Rabi model with a Stark term: lowest level of a sector

A doublet (σz = ±1, σ₊ = σ₋† = |↑⟩⟨↓|) couples to an untruncated oscillator a. In units of a's quantum,
H = a†a + 0.5σz + 0.25σz a†a + 1.5(a + a†)(σ₊ + σ₋).
Enclose the lowest energy E among the states that H connects to |0,↓⟩ (no quanta).

Bounds, which may include a small safety margin, are rounded outwards (lower ones down, upper ones up). Gaps, misses and percentage errors come from the printed numbers.

aσ₊ annihilates |0,↓⟩, and a†σ₊ and a†σ₋ alternately generate |0,↓⟩, |1,↑⟩, |2,↓⟩, |3,↑⟩, |4,↓⟩, …. In this chain d(n) = ⟨n|H|n⟩ and β(n) = ⟨n−1|H|n⟩², counting sites from 0.
|2j,↓⟩: d(2j) = 2j − 0.5 − 0.25(2j) = 1.5j − 0.5, β(2j) = 2.25(2j).
|2j+1,↑⟩: d(2j+1) = (2j+1) + 0.5 + 0.25(2j+1) = 2.5j + 1.75, β(2j+1) = 2.25(2j+1).
Thus d = −0.5, 1.75, 1, 4.25, 2.5, 6.75, 4, 9.25, … and β = 0, 2.25, 4.5, 6.75, 9, 11.25, 13.5, 15.75, ….

For any weight q > 0, a link can lower the energy by at most qψ(n)² + (β/q)ψ(n−1)², by a completed square. So H ≥ diag R, with R(n) = d(n) − q(n) − β(n+1)/q(n+1) and q(0) = 0. The weights q(2j) = 0.75(2j) and q(2j+1) = 1.2(2j+1) give
R(2j) = 1.5j − 0.5 − 0.75(2j) − 1.875 = −2.375,
R(2j+1) = 2.5j + 1.75 − 1.2(2j+1) − 3 = 0.1j − 2.45.
So R = −2.375, −2.45, −2.375, −2.35, −2.375, … and E ≥ R(1) = −2.45.

Now keep sites 0 to 11 exact. For the tail, q(2j) = 0.625(2j) and q(2j+1) = 2j+1 give
R(2j) = 1.5j − 0.5 − 0.625(2j) − 2.25 = 0.25j − 2.75,
R(2j+1) = 2.5j + 1.75 − (2j+1) − 3.6 = 0.5j − 2.85.
Beyond site 11, R(n) ≥ R(12) = −1.25 ≥ x = −2.376, so there the pivots of H − x, eliminated inwards by p(n) = d(n) − x − β(n+1)/p(n+1), are at least q(n). From q(12) = 7.5, rounding down:
p(11): 16.626 − 27/7.5 → 13.026
p(10): 9.376 − 24.75/13.026 → 7.475
p(9): 14.126 − 22.5/7.475 → 11.115
p(8): 7.876 − 20.25/11.115 → 6.054
p(7): 11.626 − 18/6.054 → 8.652
p(6): 6.376 − 15.75/8.652 → 4.555
p(5): 9.126 − 13.5/4.555 → 6.162
p(4): 4.876 − 11.25/6.162 → 3.05
p(3): 6.626 − 9/3.05 → 3.675
p(2): 3.376 − 6.75/3.675 → 1.539
p(1): 4.126 − 4.5/1.539 → 1.202
p(0): 1.876 − 2.25/1.202 → 0.004
All are positive, so E ≥ −2.376. The state ψ = (29, −36, 50, −35, 35, −19, 15, −7, 5, −2, 1) has Σψ² = 7752 and Σdψ² = −420.5 + 2268 + 2500 + 5206.25 + 3062.5 + 2436.75 + 900 + 453.25 + 137.5 + 47 + 7 = 16597.75, and the links subtract 2(1044√2.25 + 1800√4.5 + 1750√6.75 + 1225√9 + 665√11.25 + 285√13.5 + 105√15.75 + 35√18 + 10√20.25 + 2√22.5) ≥ 35006.6, so ⟨H⟩ ≤ (16597.75 − 35006.6)/7752 ≤ −2.374.

The coupling lowers the level by S = d(0) − E ≈ 1.88. Each row is a separate certificate, whose pivots keep more digits than the worked ones.
last site kept | lower (pivots) | upper (chain cut there) | gap/S | time
1 | −2.82 | −1.24 | 0.84 | 3 ms
3 | −2.54 | −2.02 | 0.28 | 3 ms
5 | −2.42 | −2.29 | 0.069 | 3 ms
8 | −2.3769 | −2.3715 | 0.0029 | 3 ms
12 | −2.375343 | −2.375326 | 9.0e-6 | 3 ms
15 | −2.375338472 | −2.375338387 | 4.5e-8 | 4 ms

The bound −2.45 misses by 4.0% of S, of which 98.7% is ⟨R⟩ − R(1) and 1.3% the dropped squares. Uncertified, ⟨a†a⟩ ≈ 2.40 and ⟨σz⟩ ≈ −0.235.

Second-order perturbation theory about site 0 gives −0.5 − 2.25/2.25 ≈ −1.5000, which is too high by 47% of S. Fourth order adds (2.25/2.25²)(2.25/2.25 − 4.5/1.5) ≈ −0.8889, and the sum, −2.3889, is too low by 0.72% of S. Without the odd links (rotating-wave approximation) the lowest level is in the pair |1,↑⟩, |2,↓⟩, at 1.375 − √(0.375² + 4.5) ≈ −0.7792, which is too high by 85% of S.

With the couplings scaled by λ, new round weights, and the miss and S taken from each row's upper bound:
λ | bound from the least R | E | its miss/S
0.25 | −0.6125 | [−0.5662, −0.5661] | 70%
0.5 | −0.950 | [−0.817, −0.816] | 42%
1.5 | −6.125 | [−5.222, −5.221] | 19%
2 | −11.15 | [−9.22, −9.21] | 22%
3 | −26.15 | [−20.65, −20.64] | 27%